The spinless Salpeter equation for two massless quarks in the Cornell potential

In the continuum in three dimensions (ħ = c = 1, r in GeV⁻¹), H = 2|p| + V(r), with V = −0.25/r + 0.15r. Bound the lowest level E for ℓ = 0, 1 and 2. Gaps are relative to the kinetic energy.

Bounds are rounded outwards (lower ones down, upper ones up). Gaps and other percentages come from the printed numbers.

Two local substitutes for the root give lower bounds. One is Herbst's inequality, which in the sector ℓ is |p| ≥ C/r with C = 2Γ(ℓ/2 + 1)²/Γ(ℓ/2 + ½)². The other uses that the square root is operator monotone: for any φ(r), p² ≥ M = φ′ + (2ℓ + 2)φ/r − φ², so H ≥ V + 2√M if M ≥ 0. From above, the root lies below each tangent (p² + μ²)/(2μ), which gives a Schrödinger operator, and Ritz's method can take it exactly in momentum space. All bounds are proved in interval arithmetic. Brackets show the gap to the best bound on the other side.

For ℓ = 0, where the kinetic energy is about 0.660 (uncertified):
- With C = 2/π, V + 2C/r ≥ 0.7835, with its minimum at r ≈ 2.6, so E ≥ 0.783 (53%).
- φ = 0.5/r gives M = 0.25/r² and E ≥ 0.670 (70%), tightest at r ≈ 2.2.
- φ = 0.03/r + 0.9r/(4 + r²) gives M = 0.0291/r² + 2.646/(4 + r²) − 2.61r²/(4 + r²)² and E ≥ 0.873 (40%), tightest at r ≈ 3.5.
- φ = 0.16/r + 0.83r/(4 + r²) − 0.37r e^(−r) gives M = 0.1344/r² + 2.2244/(4 + r²) − 0.9916e^(−r) + 0.37r e^(−r) − 2.3489r²/(4 + r²)² + 0.6142r²e^(−r)/(4 + r²) − 0.1369r²e^(−2r) and E ≥ 0.945 (29%), tightest at r ≈ 3.5.
- The best φ solves a Klein–Gordon problem: a validated node count shows p² ≥ max(1.003 − V, 0)²/4, so E ≥ 1.003 (20%).
- The tangent μ = 0.34 adds 0.34 to the level of p²/0.34 + V, at most 0.8663, so E ≤ 1.207 (31%).
- The radial function e^(−0.39r) has ⟨V⟩ = 2493/5200 ≈ 0.4794 and ⟨p²⟩ = 0.1521, so Jensen's inequality would put its kinetic term below 0.7800. Its momentum density, ∝ p²/(p² + 0.1521)⁴, gives about 0.6621, so E ≤ 1.142 (21%).
- Polynomials of 4, 6 and 8 terms times e^(−0.6r) give E ≤ 1.13555, 1.13522 and 1.13520 (1.3 s).
So 1.003 ≤ E ≤ 1.13520, a gap of 20%. The last Ritz step gained under 0.1% of that.

For ℓ = 1, where the kinetic energy is about 0.847 (uncertified):
- With C = π/2, V + 2C/r ≥ 1.3171, with its minimum at r ≈ 4.4, so E ≥ 1.317 (31%).
- φ = 1.5/r gives M = 2.25/r² and E ≥ 1.284 (35%), tightest at r ≈ 4.3.
- φ = 2.99/r − 2.98e^(−0.5r) gives M = 0.0299/r² + 5.9004e^(−0.5r)/r + 1.49e^(−0.5r) − 8.8804e^(−r) and E ≥ 1.496 (10%), tightest at r ≈ 2.1 and 5.7.
- φ = 2.99/r − 3.15e^(−0.5r) − 5.4e^(−2r) gives M = 0.0299/r² + 6.237e^(−0.5r)/r + 1.575e^(−0.5r) − 9.9225e^(−r) + 10.692e^(−2r)/r + 10.8e^(−2r) − 34.02e^(−2.5r) − 29.16e^(−4r) and E ≥ 1.510 (8.4%), tightest at r ≈ 1.7 and 5.8.
- The best φ gives E ≥ 1.541 (4.7%).
- The tangent μ = 0.43 adds 0.43 to the level of p²/0.43 + V, at most 1.2053, so E ≤ 1.636 (11%).
- The radial function r e^(−0.47r) has ⟨V⟩ = 27791/37600 ≈ 0.7391 and ⟨p²⟩ = 0.2209, so Jensen's inequality would put its kinetic term below 0.9400. Its momentum density, ∝ p⁴/(p² + 0.2209)⁶, gives about 0.8511, so E ≤ 1.591 (5.9%).
- Polynomials of 4, 6 and 8 terms times r e^(−0.5r) give E ≤ 1.58127, 1.58123 and 1.58119 (1.3 s).
So 1.541 ≤ E ≤ 1.58119, a gap of 4.7%. The last Ritz step gained under 0.1% of that.

For ℓ = 2, where the kinetic energy is about 1.01 (uncertified):
- With C = 8/π, V + 2C/r ≥ 1.704, with its minimum at r ≈ 5.7, so E ≥ 1.70 (22%).
- φ = 2.5/r gives M = 6.25/r² and E ≥ 1.68 (24%), tightest at r ≈ 5.6.
- φ = 4/r − 4.5e^(−0.5r) gives M = 4/r² + 9e^(−0.5r)/r + 2.25e^(−0.5r) − 20.25e^(−r) and E ≥ 1.838 (8.5%), tightest at r ≈ 7.0.
- φ = 4.8/r − 8.5e^(−0.5r) + 4.6r e^(−r) gives M = 0.96/r² + 30.6e^(−0.5r)/r + 4.25e^(−0.5r) − 84.21e^(−r) − 4.6r e^(−r) + 78.2r e^(−1.5r) − 21.16r²e^(−2r) and E ≥ 1.877 (4.6%), tightest at r ≈ 3.5 and 7.7.
- The best φ gives E ≥ 1.904 (2.0%).
- The tangent μ = 0.51 adds 0.51 to the level of p²/0.51 + V, at most 1.4597, so E ≤ 1.970 (6.5%).
- The radial function r² e^(−0.54r) has ⟨V⟩ = 1669/1800 ≈ 0.92722 and ⟨p²⟩ = 0.2916, so Jensen's inequality would put its kinetic term below 1.0800. Its momentum density, ∝ p⁶/(p² + 0.2916)⁸, gives about 1.00579, so E ≤ 1.934 (3.0%).
- Polynomials of 4, 6 and 8 terms times r² e^(−0.8r) give E ≤ 1.92400, 1.92391 and 1.92391 (1.2 s).
So 1.904 ≤ E ≤ 1.92391, a gap of 2.0%. The last Ritz step gained under 0.1% of that.

The step from ℓ = 0 to ℓ = 1 is therefore between 0.40 and 0.58 GeV.